Classical spins with Kitaev and Dzyaloshinskii–Moriya terms on the pyrochlore lattice, with J₁, K₁, D₁ and J₂

The infinite pyrochlore lattice has sites (0,0,0), (1,1,0), (1,0,1), (0,1,1), repeated with periods (2,2,0), (2,0,2) and (0,2,2), with metric R² = x² + y² + z². Each site has a classical unit vector S in three dimensions, and each pair of class 1 has the energy J₁ S·S′ + K₁ S_γS′_γ + D₁ n·(S×S′) and each pair of class 2 has the energy J₂ S·S′. For the separation (x, y, z) from S to S′, n is the shortest integer vector along it, and γ is the axis on which n vanishes.

class | R² | example | pairs per site
1 | 2 | (0,0,0) to (1,1,0) | 3
2 | 6 | (0,0,0) to (2,−1,1) | 6

Bound the ground-state energy per site, E₀, for (J₁, K₁, D₁, J₂) = (−1, −1, −1, 1), (1, 2, −1, 2), (−2, −4, 6, 3) and (−1, 1, −4, 1).

Decimal bounds, including those on singular values, are rounded outwards (lower ones down, upper ones up). Gaps come from the printed bounds.

The Luttinger–Tisza method relaxes |S| = 1 on every site to ⟨|S|²⟩ = 1 on average. The energy is then a quadratic form in Fourier modes, so E₀ ≥ min λ(k), where λ is the lowest eigenvalue of Λ = ½ Σ M e^(ik·r), summed over the separations r from one sublattice to another, with M the matrix of a bond S·MS′. Here k·r = ux + vy + wz, and the sublattices are those of (0,0,0), (0,1,1), (1,0,1) and (1,1,0). The nonzero upper entries are
Λ(1x,2x) = J₁ cos(v+w) + K₁ cos(v+w) + J₂(cos(2u+v−w) + cos(2u−v+w))
Λ(1x,2y) = Λ(1z,2x) = D₁ i sin(v+w)
Λ(1x,2z) = Λ(1y,2x) = −D₁ i sin(v+w)
Λ(1x,3x) = Λ(1z,3z) = J₁ cos(u+w) + J₂(cos(u+2v−w) + cos(u−2v−w))
Λ(1x,3y) = Λ(1y,3z) = D₁ i sin(u+w)
Λ(1x,4x) = Λ(1y,4y) = J₁ cos(u+v) + J₂(cos(u−v+2w) + cos(u−v−2w))
Λ(1x,4z) = Λ(1z,4y) = −D₁ i sin(u+v)
Λ(1y,2y) = Λ(1z,2z) = J₁ cos(v+w) + J₂(cos(2u+v−w) + cos(2u−v+w))
Λ(1y,3x) = Λ(1z,3y) = −D₁ i sin(u+w)
Λ(1y,3y) = J₁ cos(u+w) + K₁ cos(u+w) + J₂(cos(u+2v−w) + cos(u−2v−w))
Λ(1y,4z) = Λ(1z,4x) = D₁ i sin(u+v)
Λ(1z,4z) = J₁ cos(u+v) + K₁ cos(u+v) + J₂(cos(u−v+2w) + cos(u−v−2w))
Λ(2x,3x) = Λ(2y,3y) = J₁ cos(u−v) + J₂(cos(u+v+2w) + cos(u+v−2w))
Λ(2x,3z) = Λ(2y,3z) = D₁ i sin(u−v)
Λ(2x,4x) = Λ(2z,4z) = J₁ cos(u−w) + J₂(cos(u+2v+w) + cos(u−2v+w))
Λ(2x,4y) = Λ(2z,4y) = −D₁ i sin(u−w)
Λ(2y,4x) = Λ(2y,4z) = D₁ i sin(u−w)
Λ(2y,4y) = J₁ cos(u−w) + K₁ cos(u−w) + J₂(cos(u+2v+w) + cos(u−2v+w))
Λ(2z,3x) = Λ(2z,3y) = −D₁ i sin(u−v)
Λ(2z,3z) = J₁ cos(u−v) + K₁ cos(u−v) + J₂(cos(u+v+2w) + cos(u+v−2w))
Λ(3x,4x) = J₁ cos(v−w) + K₁ cos(v−w) + J₂(cos(2u+v+w) + cos(2u−v−w))
Λ(3x,4y) = Λ(3x,4z) = −D₁ i sin(v−w)
Λ(3y,4x) = Λ(3z,4x) = D₁ i sin(v−w)
Λ(3y,4y) = Λ(3z,4z) = J₁ cos(v−w) + J₂(cos(2u+v+w) + cos(2u−v−w))

Symmetric points of the zone, with some exact eigenvalues, are:
k₁ = (0°, 0°, 0°): −J₁ − K₁ − 2J₂ (×6), K₁ − J₁ − 2J₂ (×3), 3J₁ + K₁ + 6J₂ (×3)
k₂ = (90°, 0°, 0°): J₁ − 2D₁ − 2J₂, J₁ + 2D₁ − 2J₂, 2J₂ − J₁ (×2), and eight more
k₃ = (90°, 45°, 0°)
k₄ = (45°, 45°, 45°)

For (−1, −1, −1, 1), the largest singular value of M is at most 2.562 in class 1 and 1 in class 2, so term by term E₀ ≥ −3·2.562 − 6·1 ≥ −13.69.
In floating point, λ = −2, −5.2170, −5.3421, −3.7580 at the symmetric points. The least found is −5.3509, at k = (90°, 39.3°, 2.3°). A grid of N steps along each reciprocal period misses at most B(2π/N)²/8, where B sums bounds on Λ's second derivatives in those phases. With B = 21/2, the grids N = 8, 64, 8192 (refined only where needed, in interval arithmetic) have the least λ = −5.3421, −5.3508, −5.35089, and so prove E₀ ≥ −6.16, −5.364, −5.3509, in 50 s. The eigenvector there would need |S|² = (0.84, 0.84, 1.16, 1.16) on the sublattices.
Noncoplanar spins, optimized in the 16-site cell with periods (4,0,0), (0,4,0), (2,2,4) (directions not listed), have energies per site, coupling by coupling, of (−0.98359, −0.25397, −2.13376, −1.96718) and E ≤ −5.3385. So −5.3509 ≤ E₀ ≤ −5.3385. Relative to the size of the upper bound, the gaps were 156% (terms) and 0.23% (Luttinger–Tisza).

For (1, 2, −1, 2), the largest singular value of M is at most 3.450 in class 1 and 2 in class 2, so term by term E₀ ≥ −3·3.450 − 6·2 ≥ −22.35.
Here λ = −7, −5.3166, −4.9091, −3.5616 at the symmetric points. The least found is −9.0279, at k = (50.1°, 0°, 0°). With B = 75/4, the grids N = 8, 64, 8192 have the least λ = −8.9835, −9.0274, −9.0279, and so prove E₀ ≥ −10.5, −9.050, −9.0280, in 6 s.
Noncoplanar spins, optimized in the 16-site cell with periods (2,2,0), (2,−2,0), (0,0,8) (directions not listed), have energies (−0.4222, −1.4222, −1.5596, −5.5791) and E ≤ −8.9831. So −9.0280 ≤ E₀ ≤ −8.9831. The gaps were 149% (terms) and 0.50% (Luttinger–Tisza).

For (−2, −4, 6, 3), the largest singular value of M is at most 11.381 in class 1 and 3 in class 2, so term by term E₀ ≥ −3·11.381 − 6·3 ≥ −52.15.
Here λ = −8, −22.1108, −21.9241, −16.1719 at the symmetric points. The least found is −22.1966, at k = (90°, 24.6°, 0°). With B = 39, the grids N = 8, 64, 8192 have the least λ = −22.1946, −22.1964, −22.19659, and so prove E₀ ≥ −25.3, −22.244, −22.1966, in 40 s. The eigenvector there is elliptical, with axis ratio 0.35 on the first sublattice.
Noncoplanar spins, optimized in the 8-site cell with periods (2,0,2), (2,0,−2), (0,4,0) (directions not listed), have energies (−1.76660, 0.23340, −15.27778, −5.29979) and E ≤ −22.1107. So −22.1966 ≤ E₀ ≤ −22.1107. The gaps were 136% (terms) and 0.39% (Luttinger–Tisza).

For (−1, 1, −4, 1), the largest singular value of M is at most 6.179 in class 1 and 1 in class 2, so term by term E₀ ≥ −3·6.179 − 6·1 ≥ −24.54.
Here λ = −2, −13.1168, −12.0808, −9.5835 at the symmetric points. The least found is −13.1168, at k₂. With B = 18, the grids N = 8, 64, 8192 each have the least λ = −13.1168, and so prove E₀ ≥ −14.6, −13.139, −13.1169, in 6 s.
Noncoplanar spins, optimized in the 8-site cell with periods (2,0,2), (2,0,−2), (0,4,0) (directions not listed), have energies (−0.75446, −0.12277, −10.73069, −1.50892) and E ≤ −13.1168. So −13.1169 ≤ E₀ ≤ −13.1168. The gaps were 87% (terms) and 0.00076% (Luttinger–Tisza, all from the grid and rounding).